The head of the 1 ← 0 band of ⁷⁴Ge³²S

For the ¹Σ⁺ state of ⁷⁴Ge³²S, let ρ = r/(2.029 Å) > 0 be the scaled bond length and z = 1 − 1/ρ. At rotational quantum number J, in cm⁻¹,

H_J = 0.1835(−d²/dρ² + J(J + 1)/ρ²) + V, V = 452200z² − 461000z³ − 591000z⁴ − 616000z⁵ + 23000000z⁶.

The constant B = 0.1835 belongs to the reduced mass 22.319 u. V was fitted to CCSD(T)/def2-TZVPP energies from 1.83 to 2.31 Å (rms error 2 cm⁻¹ about its unrounded minimum) and made to keep a single well outside that range; the rounded numbers define H_J.

Its eigenvalues are E(v, J), v = 0, 1, …. The R branch has lines R(J) = E(1, J + 1) − E(0, J). Find a J at which they stop rising and turn back, and prove it. All claims are about this model, not about experiment.

Bounds, including derived ones, are rounded outwards (lower ones down, upper ones up). Widths come from the rounded bounds, not all of which are printed.

An uncertified grid solution has rotational constants B₀ = 0.1831449 and B₁ = 0.1824323. With m = J + 1 the lines are then near 572.51 + 0.3655772m − 0.0007126m², highest at J ≈ 255.51. The centrifugal term −4Dm³, with D = 0.1835²/452200 = 7.45×10⁻⁸, moves this to 223.8, and the grid's own lines peak at J = 218. A proof needs opposite signs for

R(218) − R(217) = E(1, 219) − E(1, 218) − E(0, 218) + E(0, 217),
R(219) − R(218) = E(1, 220) − E(1, 219) − E(0, 219) + E(0, 218).

Upper bounds alone decide neither. Sharp lower bounds up to v = 1 need a rough one on v = 2. Sturm's theorem gives V ≥ 356000(z + 0.0035)² − 22 on z < 1. This Kratzer potential has the exact levels 356000·1.0035²·(1 − g/n²) − 22, with g = 356000/0.1835 = 1940054.50 and n = v + ½ + √(g + (J + ½)²). Hence E(2, 217) ≥ 9749.4 (n = 1412.237829), E(2, 218) ≥ 9825.7 (n = 1412.392459), E(2, 219) ≥ 9902.4 (n = 1412.547781) and E(2, 220) ≥ 9979.4 (n = 1412.703796).

At J = 219, the 2 functions ρ^(1528.9 + k) exp(−1495ρ), k = 0, 1, have Ritz values θ = 8938.158, 9475.806, rounded up. The residuals (H − θᵢ)φᵢ of the Ritz vectors have the Gram matrix

G ≈ [47.34, −12.69; −12.69, 183.3].

The distances to 9902.4 are d = 964.2, 426.6. Lehmann's lower bounds are the eigenvalues of the matrix form of Temple's formula,

θᵢδᵢⱼ − Gᵢⱼ/√(dᵢdⱼ) ≈ [8938.109, 0.020; 0.020, 9475.376],

namely E(0, 219) ≥ 8938.108 and E(1, 219) ≥ 9475.375.

The table's first two rows take their upper bounds from ρ^1528.9 to ρ^1529.9, times exp(−1495ρ), and each later row adds one power at either end. Widths of enclosures are relative to 2B = 0.367, the spacing of lines near the band's origin. Bounds that are not printed are kept to 7 decimals. Lehmann's times leave out optimizing the Kratzer potential and the exponents.

lower bounds | width of E(0, 219) | width of E(1, 219) | R(218) − R(217) | R(219) − R(218) | time
Kratzer | 6780% | 18400% | [−93, 93] | [−93, 93] | 200 ms
Lehmann, 2 functions | 14% | 117% | [−0.6, 0.5] | [−0.49, 0.51] | 20 ms
Lehmann, 4 functions | 0.044% | 115% | [−0.43, 0.43] | [−0.43, 0.43] | 20 ms
Lehmann, 6 functions | 0.0036% | 0.059% | [−0.00019, 0.00030] | [−0.00215, −0.00169] | 30 ms
Lehmann, 8 functions | 2.7×10⁻⁵% | 0.0013% | [0.0000454, 0.0000542] | [−0.001927, −0.001915] | 30 ms
Lehmann, 10 functions | 2.7×10⁻⁵% | 2.7×10⁻⁵% | [0.0000499, 0.0000504] | [−0.0019206, −0.0019202] | 40 ms

Both signs are first decided with 8 functions. The last row gives

J | E(0, J) | E(1, J + 1) | R(J)
217 | [8784.2981860, 8784.2981861] | [9398.9381047, 9398.9381049] | [614.6399186, 614.6399189]
218 | [8861.0517594, 8861.0517595] | [9475.6917283, 9475.6917284] | [614.6399688, 614.6399690]
219 | [8938.1287088, 8938.1287089] | [9552.7667573, 9552.7667574] | [614.6380484, 614.6380486]

So the R branch of ⁷⁴Ge³²S turns back at J = 218, about 42.1 cm⁻¹ above the band's origin. The rigid estimate 255.51 is 38 lines too late, and the corrected one, 223.8, is 6 lines too late.

Gaps and ratios use the printed bounds unless stated. Intermediate decimals and uncertified values are each rounded from full precision, but the formula for the lines and both estimates of J use the printed constants.